The mixture A₃B₂ in a two-dimensional trap, with Coulomb forces

Three bosons A of mass 2 and two bosons B of mass 1 move in ℝ², each with p²/2m + ½mx² (ħ = ω = 1). A pair at distance r has V = 0.25/r for AA, V = 0.25/r for AB and V = 0.25/r for BB. E is the ground-state energy.

Bounds, including those on the pairs' levels, are rounded outwards (lower ones down, upper ones up). The gap and its percentage come from the printed numbers.

The total mass is 6 + 2 = 8. Post's identity makes H − 1 a sum of pair terms ½wp² + ½kr² + V, with k = mm′/8 and w = (m + m′)²/(8mm′). Bazley's projection certifies their levels.
pair | number | k | w | √(wk) | first order | level ≥
AA | 3 | 1/2 | 1/2 | 0.5000 | 0.5000 + 0.4431 | 0.8733
AB | 6 | 1/4 | 9/16 | 0.3750 | 0.3750 + 0.3618 | 0.6761
BB | 1 | 1/8 | 1/2 | 0.2500 | 0.2500 + 0.3133 | 0.4996
So E ≥ 1 + 3 × 0.8733 + 6 × 0.6761 + 0.4996 = 8.1761.

The internal kinetic energy of A₃ and B₂ can be reshared, since any normalized mix of pᵢ − P/N, pⱼ − P′/N′ and two species' relative momentum is conjugate to r, with P and P′ their total momenta. A share s from N bosons of total mass M gives like pairs w = 4s/M, and n unlike pairs √w = Σ√(s(N − 1)²/Mn) + √((M + M′)²/8MM′n). A gives 0.75 (was 3/4) to AA and 0.25 (was 1/4) to AB; B gives 0.76 (was 3/4) to AB and 0.24 (was 1/4) to BB (0.49 s to optimize).
pair | w, rounded down | √(wk) | first order | level ≥
AA | 0.75 × 2/3 ≥ 0.50000 | 0.5000 | 0.5000 + 0.4431 | 0.8733
AB | [√(0.25 × 1/9) + √(0.76 × 1/12) + √(1/9)]² ≥ 0.56499 | 0.3758 | 0.3758 + 0.3614 | 0.6767
BB | 0.24 × 2 ≥ 0.48000 | 0.2449 | 0.2449 + 0.3165 | 0.4957
Now E ≥ 1 + 3 × 0.8733 + 6 × 0.6767 + 0.4957 = 8.1758.

From above take exp(−½Σar²), with a = 0.35 for AA, 0.17 for AB and 0.073 for BB. A pair has ⟨r²⟩ = R and ⟨1/r⟩ = √(π/R), where R is its resistance in a network of conductances a. Modes within A have stiffness 3 × 0.35 + 2 × 0.17 = 1.39 and within B have stiffness 3 × 0.17 + 2 × 0.073 = 0.656. Energies are rounded up.
pair | R | (1/2)a(1/m + 1/m′) | (1/2)kR | ⟨V⟩ | all such pairs
AA | 2/1.39 ≈ 1.43885 | 0.1750 | 0.3598 | 0.3695 | 2.7129
AB | (2/3)/1.39 + (1/2)/0.656 + 1/1.020 ≈ 2.222 | 0.1275 | 0.2778 | 0.2973 | 4.2156
BB | 2/0.656 ≈ 3.049 | 0.0730 | 0.1906 | 0.2538 | 0.5174
With the centre of mass, E ≤ 8.4459.

So 8.1761 ≤ E ≤ 8.4459. The gap 0.2698 is 8.6% of the trial state's Σ|⟨V⟩| = 3.15, and resharing left a wider one, 0.2701, with its rounded shares and levels. Gaussians of the unrounded widths overshoot the reshared levels by totals of 0.0893 for AA, 0.1531 for AB and 0.0274 for BB, leaving 0.0003 for the trial state's extra kinetic energy and rounding.

Scaling every V gives:
V for AB | A's share to AB | Post | reshared | upper
0.05/r | 0.25 | 5.730 | 5.730 | 5.746
1/r | 0.25 | 14.356 | 14.357 | 16.418